Choosing moments to bound the energy of a bow tie in the extended Hubbard model

The five sites have one orbital each, and the six bonds are 1–2–3, 4–5, 1–3, 1–4 and 1–5. The Hamiltonian is H = −t Σ hᵢⱼ + U Σ nᵢ↑nᵢ↓ + V Σ (nᵢ − 1)(nⱼ − 1), where hᵢⱼ = Σσ (c†ᵢσ cⱼσ + h.c.) hops along a bond. Here t = −1, U = 6 and V = 2 on the bonds, so energies are in units of |t|.

E₀ is the lowest energy of this finite lattice model with five electrons. Which of 10 families of constraints raise a lower bound on it most cheaply?

Bounds are rounded outwards (lower ones down, upper ones up), and in the table of candidates, shares between 1.5% and 2% are rounded down. Unless stated otherwise, gaps and percentages come from the printed numbers, and those marked ≤ are rounded up.

The one-electron levels are −1.562, −1 (twice), 1 and 2.562, so five free electrons leave an open shell, with three in the two orbitals at −1, at a total of −6.12. With the interaction, the best determinant found gives E₀ ≤ −1.98301, and a numerical eigenvector of spin 1/2 over 100 determinants gives E₀ ≤ −2.55169. Their difference, 0.56868, serves as the correlation energy.

A ground state chosen with total Sᶻ = ½ makes the matrix ⟨A†B⟩ positive semidefinite for A, B in any list of operators, and has ⟨A†(Σnᵢ − 5)⟩ = ⟨A†(Sᶻ − ½)⟩ = 0, so the least ⟨H⟩ under these conditions is a lower bound. The first list has 1, cᵢσ, nᵢ, nᵢ↑nᵢ↓, cᵢ↑cᵢ↓, the spins Sᵢ and their adjoints. Operators that lead to an impossible sector are set to annihilate the state. Averaging over the eight permutations of the sites that preserve H leaves 39 unknown moments, and the bound is −6.00001. No state has the optimal moments found. They make site 1 empty, single and double with probabilities p₀ = 0.000, p₁ = 1.000 and p₂ = 0.000, for which Cauchy–Schwarz limits √(⟨h₁₂⟩² + ⟨h₁₃⟩² + ⟨h₁₄⟩² + ⟨h₁₅⟩²) to √(8p₁)(√p₀ + √p₂) = 0.00, yet they have √(1.000² + 1.000² + 1.000² + 1.000²) = 2.00.

At site 1 the equations of motion are
  [c₁↑, H] = c₂↑ + c₃↑ + c₄↑ + c₅↑ + 6n₁↓c₁↑ + φc₁↑,
  [n₁↓c₁↑, H] = 6n₁↓c₁↑ + φn₁↓c₁↑ + (n₁↓c₂↑ − S⁻₁c₂↓ + c†₂↓c₁↑c₁↓) + (n₁↓c₃↑ − S⁻₁c₃↓ + c†₃↓c₁↑c₁↓) + (n₁↓c₄↑ − S⁻₁c₄↓ + c†₄↓c₁↑c₁↓) + (n₁↓c₅↑ − S⁻₁c₅↓ + c†₅↓c₁↑c₁↓),
where φ = 2(n₂ − 1) + 2(n₃ − 1) + 2(n₄ − 1) + 2(n₅ − 1) is the potential of the other sites.
They suggest some of these 10 candidates, each taken together with adjoints, spin-rotated images and i ↔ j:
- Hubbard operators: nᵢ↓cᵢ↑ on the 5 sites
- bond hops: c†ᵢσ cⱼσ′ on the 6 bonds
- bond pairs: cᵢσ cⱼσ′ on the 6 bonds
- spin-dressed electrons: Sᶻᵢcⱼ↑ + S⁻ᵢcⱼ↓ on the 6 bonds
- charge-dressed electrons: nᵢcⱼ↑ on the 6 bonds
- assisted hops: Σσ (nᵢ,−σ − ½)c†ᵢσ cⱼσ on the 6 bonds
- distant charge dressings: nᵢcₖ↑ on the 4 pairs i, k two bonds apart
- two-site density matrices: ρ ⪰ 0 on the 6 bonds
- four-site density matrices: ρ ⪰ 0 on the 4 connected sets of four
- stationarity conditions: ⟨[H, A†B]⟩ = 0, true of any eigenstate, for A and B of the form cᵢ↑ or nᵢ↓cᵢ↑

Each round tries every candidate left. The table gives the share of the remaining gap that it closes, and in brackets the moments that it adds. Of those that close at least 2% and a third of the round's largest share, the best per added moment is kept. A row ends when its family is kept. We stop after six rounds. Figures for sets whose bounds aren't printed use unrounded values.

candidate | round 1 | round 2 | round 3 | round 4 | round 5 | round 6
Hubbard operators | 70% (14) | 52% (4)
bond hops | 90% (55) | 77% (49) | 54% (49)
bond pairs | 78% (31) | 47% (25) | 15% (25) | 19% (6) | 13% (6) | 3% (6)
spin-dressed electrons | 0% (48) | 15% (38) | 44% (47) | 40% (33)
charge-dressed electrons | 65% (45) | 24% (35) | 23% (41) | 9% (29) | 36% (40)
assisted hops | 66% (56) | 40% (46) | 23% (45) | 37% (60) | 24% (51) | 14% (41)
distant charge dressings | 17% (20) | 2% (20) | 1.9% (22) | 0.1% (16) | 2% (33) | 3% (25)
two-site density matrices | 61% (10)
four-site density matrices | >99.9% (1242) | >99.9% (1232) | 99.9% (1228) | >99.9% (1183) | >99.9% (1152) | >99.9% (1116)
stationarity conditions | 0% (12) | 0% (12) | 0% (12) | 1% (8) | 0.4% (8) | 8% (4)

round | added | moments | largest block | seconds for the kept set | E₀ ≥ | gap/correlation energy
1 | two-site density matrices | 49 | 5 | 0.07 | −3.90321 | 238%
2 | Hubbard operators | 53 | 5 | 0.07 | −3.19498 | 113%
3 | bond hops | 102 | 11 | 0.06 | −2.84552 | 52%
4 | spin-dressed electrons | 135 | 11 | 0.1 | −2.72889 | 31%
5 | charge-dressed electrons | 175 | 11 | 0.1 | −2.66517 | 20%
6 | four-site density matrices | 1291 | 36 | 23 | −2.55171 | ≤0.01%

The spin-dressed electrons work together with the two-site density matrices: they raise the bound by under 0.001 in round 1, but by 0.199 in round 2. Once the two-site density matrices are in, the gain from bond pairs falls from 2.692 to 0.637.

Here are some uncertified moments of the optima found, beside the symmetry-averaged trial state's. Some spin correlations are left out.

moment | round 1 | round 2 | round 6 | trial state
⟨n₁⟩ | 1.064 | 1.013 | 1.048 | 1.048
⟨n₂⟩ | 0.984 | 0.997 | 0.988 | 0.988
⟨n₁↑n₁↓⟩ | 0.179 | 0.132 | 0.159 | 0.159
⟨n₂↑n₂↓⟩ | 0.072 | 0.081 | 0.074 | 0.074
⟨h₁₂⟩ | −0.965 | −0.753 | −0.727 | −0.727
⟨h₂₃⟩ | −0.887 | −0.945 | −0.765 | −0.765
⟨S₁·S₂⟩ | – | – | −0.176 | −0.176
⟨S₂·S₃⟩ | – | – | −0.195 | −0.195

The mean occupations per one-electron orbital, each rounded on its own, are:

level | round 1 | round 2 | round 6 | trial state
−1.562 | 1.947 | 1.637 | 1.650 | 1.650
−1.000 | 1.428 | 1.469 | 1.371 | 1.371
1.000 | 0.157 | 0.315 | 0.436 | 0.436
2.562 | 0.041 | 0.109 | 0.173 | 0.173

With the multipliers checked in interval arithmetic, the families kept give −2.55171 ≤ E₀ ≤ −2.55169. For other values of V, here is the bracket with the first list and Hubbard operators, and the share of it that one more family closes.

V | 0 | 0.75 | 1.5 | 3 | 6
E₀ ≤ | −1.883 | −2.095 | −2.351 | −3.038 | −5.561
E₀ ≥ | −2.739 | −3.014 | −3.334 | −4.143 | −7.008
bond hops | 51% | 57% | 63% | 69% | 65%
bond pairs | 34% | 40% | 38% | 33% | 14%
spin-dressed electrons | 75% | 71% | 64% | 43% | 2%
charge-dressed electrons | 20% | 25% | 31% | 41% | 36%
assisted hops | 34% | 32% | 28% | 18% | 2%
distant charge dressings | 0.1% | 5% | 10% | 17% | 2%
two-site density matrices | 34% | 37% | 38% | 32% | 4%
four-site density matrices | 99.9% | 99.9% | 99.9% | >99.9% | >99.9%
stationarity conditions | 0.4% | 0% | 0% | 0% | 0%